Delsarte–Yudin bounds for 49 particles on the sphere S² with the Hertzian repulsion max(0, 1 − r/1.7)^(5/2)

N = 49 classical particles lie on the unit sphere in ℝ³, and r is the chord between two. The energy E sums max(0, 1 − r/1.7)^(5/2) over all 1176 pairs, and E₀ is its minimum. Particles may coincide.

Bounds are rounded outwards (lower ones down, upper ones up). Gaps and the slack on the trial come from the printed bounds.

Write max(0, 1 − r/1.7)^(5/2) as f(t), with t = x·y = 1 − r²/2. The zonal polynomials of S² are P₁ = t, P₂ = (3t² − 1)/2, P₃ = (5t³ − 3t)/2, P₄ = (35t⁴ − 30t² + 3)/8, P₅ = (63t⁵ − 70t³ + 15t)/8, … By the addition theorem, each structure factor S_k = 1 + (2/49) Σ_pairs P_k(t) is a sum of squares. For h = Σ c_k P_k,
E = 1200.5 c₀ − 24.5 h(1) + Σ_pairs (f − h) + 24.5 Σ_(k≥1) c_k S_k,
so E₀ ≥ 1200.5 c₀ − 24.5 h(1) if h ≤ f and c₁, c₂, … ≥ 0. Numerically f = 0.0917 + 0.208 P₁ + 0.201 P₂ + 0.130 P₃ + 0.0741 P₄ + 0.0489 P₅ + 0.0359 P₆ + 0.0262 P₇ + 0.0204 P₈ + … No coefficient with 1 ≤ k ≤ 20 is below −10⁻⁵.

Linear programs find h, and interval arithmetic proves h ≤ f. The dual optimum (uncertified) gives a particle w partners at each contact point t, and its first negative S_k shows the least degree worth trying next.
degree | t (w) with w ≥ 0.01 | f(t) | lower bound | next S_k ≤ −0.002 (k ≤ 30) | seconds
1 | −0.021 (48) | 0.01 | 11.9 | S₂ = −23 | 0.04
2 | −1 (12), 0.305 (36) | 0, 0.052 | 45.8 | S₃ = −25 | 0.07
3 | −0.587 (23.9), 0.543 (24.1) | 0, 0.127 | 74.5 | S₄ = −17 | 0.04
4 | −1 (5.3), −0.307 (24.5), 0.651 (18.2) | 0, 0.001, 0.184 | 82.53 | S₅ = −18 | 0.05
5 | −0.781 (13.2), −0.026 (21.2), 0.732 (13.5) | 0, 0.01, 0.245 | 86.11 | S₆ = −13 | 0.05
7 | −0.866 (8.2), −0.362 (15.5), 0.297 (15.5), 0.81 (8.8) | 0, 0.0001, 0.05, 0.324 | 89.047 | S₈ = −10 | 0.1
9 | −0.911 (5.5), −0.562 (11.1), −0.049 (13.3), 0.469 (11.4), 0.844 (6.6) | 0, 0, 0.008, 0.097, 0.369 | 89.663 | S₁₀ = −7.0 | 0.1
12 | −1 (0.26), …, −0.32 (10.3), 0.12 (10.9), 0.539 (9.3), 0.854 (5.9) | 0, …, 0.0004, 0.023, 0.125, 0.384 | 89.7510 | S₁₅ = −5.8 | 0.08
30 | −0.957 (2.5), …, 0.224 (1.5), 0.477 (5.3), 0.597 (4.6), 0.856 (5.7) | 0, …, 0.037, 0.1, 0.153, 0.387 | 89.7723 | – | 0.1

The best of 300 descents has, numerically, the point group C3, 17 kinds of site and the Delaunay coordinations 5 (×12), 6 (×37), with t from −0.994 to 0.880. Its S_k start 4×10⁻⁸, 5.1×10⁻⁶, 3.0×10⁻⁵, 0.00018, 0.00041, 0.0020, 0.0036, 0.025. Its verified energy gives 89.7723 ≤ E₀ ≤ 89.8046. Random positions average 107.89, so the correlation energy (the amount that the upper bound saves) is 18.09. Relative to the correlation energy, the gap is 431% at degree 1, 243% at 2, 85% at 3, 40% at 4, 20% at 5, 4.2% at 7, 0.78% at 9, 0.30% at 12 and 0.18% at 30.

A short certificate is exactly
h = 0.089474 + 0.20215 P₁ + 0.19052 P₂ + 0.11705 P₃ + 0.05898 P₄ + 0.03252 P₅ + 0.01876 P₆ + 0.0094 P₇ + 0.00405 P₈ + 0.00179 P₉,
with h ≤ f proved on 40 subintervals. It has h(1) = 0.724694 against f(1) = 1, so E₀ ≥ 89.658. Its slack on the trial is 0.147. From unrounded values, the S_k supply 4.2% of that. The table shares out the rest, assigning the trial's pairs to the nearest local minimum of f − h.
t | P₁, P₂, P₃, P₄, P₅, P₆, P₇, P₈, P₉ | f | h | pairs | share of slack
−0.911 | −0.911, 0.745, −0.524, 0.276, −0.034, −0.173, 0.323, −0.399, 0.4 | 0 | −5×10⁻⁷ | 165 | 24.3%
−0.562 | −0.562, −0.026, 0.399, −0.373, 0.058, 0.251, −0.312, 0.109, 0.162 | 0 | −0.000006 | 135 | 7.6%
−0.332 | −0.332, −0.335, 0.407, 0.015, −0.334, 0.191, 0.169, −0.272, 0.021 | 0.000318 | 0.000295 | 192 | 4.0%
−0.051 | −0.051, −0.496, 0.076, 0.365, −0.094, −0.296, 0.109, 0.248, −0.121 | 0.008308 | 0.008304 | 270 | 9.6%
0.469 | 0.469, −0.17, −0.446, −0.238, 0.155, 0.332, 0.156, −0.153, −0.275 | 0.097319 | 0.097317 | 264 | 23.6%
0.844 | 0.844, 0.569, 0.237, −0.076, −0.306, −0.409, −0.379, −0.242, −0.049 | 0.369404 | 0.369396 | 150 | 26.7%

The same h gives E₀ ≥ 0.044737N² − 0.362347N for every N.
N | lower | upper
47 | 81.793 | 81.918
48 | 85.681 | 85.807
49 | 89.658 | 89.8046
50 | 93.725 | 93.882
51 | 97.881 | 98.055